The bottom of a frustrated band on an infinite decorated chain of four sites per cell

The operator cᵢ† puts a particle on site i. H is the sum of h over all shifts of the site numbers by multiples of 4. Enclose the lowest one-particle energy E₀ for
  (a) h = (−c₁†c₃ − 2c₂†c₄ − 2c₂†c₅ − c₃†c₄ − c₃†c₅ + 2c₃†c₇ − c₄†c₅ + 2c₄†c₆ + h.c.) − c₁†c₁ − c₄†c₄
  (b) h = (−2c₁†c₃ + c₂†c₄ − 2c₂†c₅ + c₃†c₄ + 2c₃†c₅ + c₃†c₇ − 2c₄†c₅ + 2c₄†c₆ + h.c.) + 2c₂†c₂ + c₃†c₃ + 2c₄†c₄
  (c) h = (−2c₁†c₃ + c₂†c₄ + c₂†c₅ + c₃†c₄ + c₃†c₅ + c₃†c₇ + c₄†c₅ + c₄†c₆ + h.c.) − c₂†c₂ + 2c₄†c₄
  (d) h = (−c₁†c₃ − c₂†c₄ + 2c₂†c₅ − c₃†c₄ + 2c₃†c₅ + 2c₃†c₇ − c₄†c₅ − c₄†c₆ + h.c.) + c₁†c₁ + c₂†c₂ + 2c₃†c₃ − c₄†c₄

Bounds are rounded outwards (lower ones down, upper ones up). Percentages come from the rounded numbers as printed.

(a) For amplitudes that gain a phase z = exp(ik) per cell, H becomes
  [−1, −2z⁻¹, −1 − z⁻¹, −z⁻¹]
  [−2z, 0, 0, −2 + 2z⁻¹]
  [−1 − z, 0, 2z + 2z⁻¹, −1]
  [−z, −2 + 2z, −1, −1]
Making every hopping negative can only lower E₀, as replacing ψ by |ψ| shows. The least ratio Hψ/ψ of any positive ψ is then a lower bound (Barta). With all hoppings negative and z = 1, (6, 6, 7, 7) goes to (−39, −40, −47, −44), so E₀ ≥ −47/7 ≥ −6.72.

With the true signs, and x = cos k in [−1, 1], the leading minors of H + 5.8 are
  4.8
  23.84
  83.76x + 126.672 ≥ 42.912, least at x = −1
  185.6x² + 450.768x + 269.8256 ≥ 4.6576, least at x = −1
The last is never negative and the others are positive, so by Sylvester's criterion E₀ ≥ −5.8. But det(H + 5.7) = 182.4x² + 418.192x + 230.3641 is −5.4279 at x = −1, so a level lies below −5.7.

Hence −5.8 ≤ E₀ ≤ −5.7, a gap of 1.9% of the upper bound's depth below the spectrum's mean (at −1/2). Numerically (uncertified) E₀ ≈ −5.7558, so the upper bound has 56% of the slack.

(b) Now H(z) is
  [0, −2z⁻¹, −2 + 2z⁻¹, −2z⁻¹]
  [−2z, 2, 0, 1 + 2z⁻¹]
  [−2 + 2z, 0, 1 + z + z⁻¹, 1]
  [−2z, 1 + 2z, 1, 2]
With all hoppings negative and z = 1, (9, 5, 8, 5) goes to (−52, −23, −49, −31), so E₀ ≥ −31/5 = −6.2.

With the true signs, the leading minors of H + 5.5 are
  5.5
  37.25
  134.5x + 182.125 ≥ 47.625, least at x = −1
  −76x² + 930.75x + 1010.9375 ≥ 4.1875, least at x = −1
So E₀ ≥ −5.5. But det(H + 5.4) = −75.2x² + 896.448x + 922.7856 is −48.8624 at x = −1, so a level lies below −5.4.

Hence −5.5 ≤ E₀ ≤ −5.4, a gap of 1.5% of the upper bound's depth below the spectrum's mean (at 5/4). Numerically E₀ ≈ −5.4924, so the upper bound has 92% of the slack.

(c) Now H(z) is
  [0, z⁻¹, −2 + z⁻¹, z⁻¹]
  [z, −1, 0, 1 + z⁻¹]
  [−2 + z, 0, z + z⁻¹, 1]
  [z, 1 + z, 1, 2]
With all hoppings negative and z = 1, (4, 2, 5, 2) goes to (−19, −10, −24, −9), so E₀ ≥ −5.

With the true signs, the leading minors of H + 4.3 are
  4.3
  13.19
  39.58x + 40.217 ≥ 0.637, least at x = −1
  −13.2x² + 191.974x + 208.2071 ≥ 3.0331, least at x = −1
So E₀ ≥ −4.3. But det(H + 4.2) = −12.8x² + 178.736x + 182.3776 is −9.1584 at x = −1, so a level lies below −4.2.

Hence −4.3 ≤ E₀ ≤ −4.2, a gap of 2.2% of the upper bound's depth below the spectrum's mean (at 1/4). Numerically E₀ ≈ −4.2763, so the upper bound has 76% of the slack.

(d) Now H(z) is
  [1, 2z⁻¹, −1 + 2z⁻¹, −z⁻¹]
  [2z, 1, 0, −1 − z⁻¹]
  [−1 + 2z, 0, 2 + 2z + 2z⁻¹, −1]
  [−z, −1 − z, −1, −1]
With all hoppings negative and z = 1, (4, 3, 5, 4) goes to (−21, −13, −26, −19), so E₀ ≥ −21/4 = −5.25.

With the true signs, the leading minors of H + 4.2 are
  5.2
  23.04
  112.96x + 116.848 ≥ 3.888, least at x = −1
  −25.6x² + 262.992x + 297.7536 ≥ 9.1616, least at x = −1
So E₀ ≥ −4.2. But det(H + 4.1) = −24.8x² + 240.944x + 264.6191 is −1.1249 at x = −1, so a level lies below −4.1.

Hence −4.2 ≤ E₀ ≤ −4.1, a gap of 2.1% of the upper bound's depth below the spectrum's mean (at 3/4). Numerically E₀ ≈ −4.1117, so the lower bound has 88% of the slack.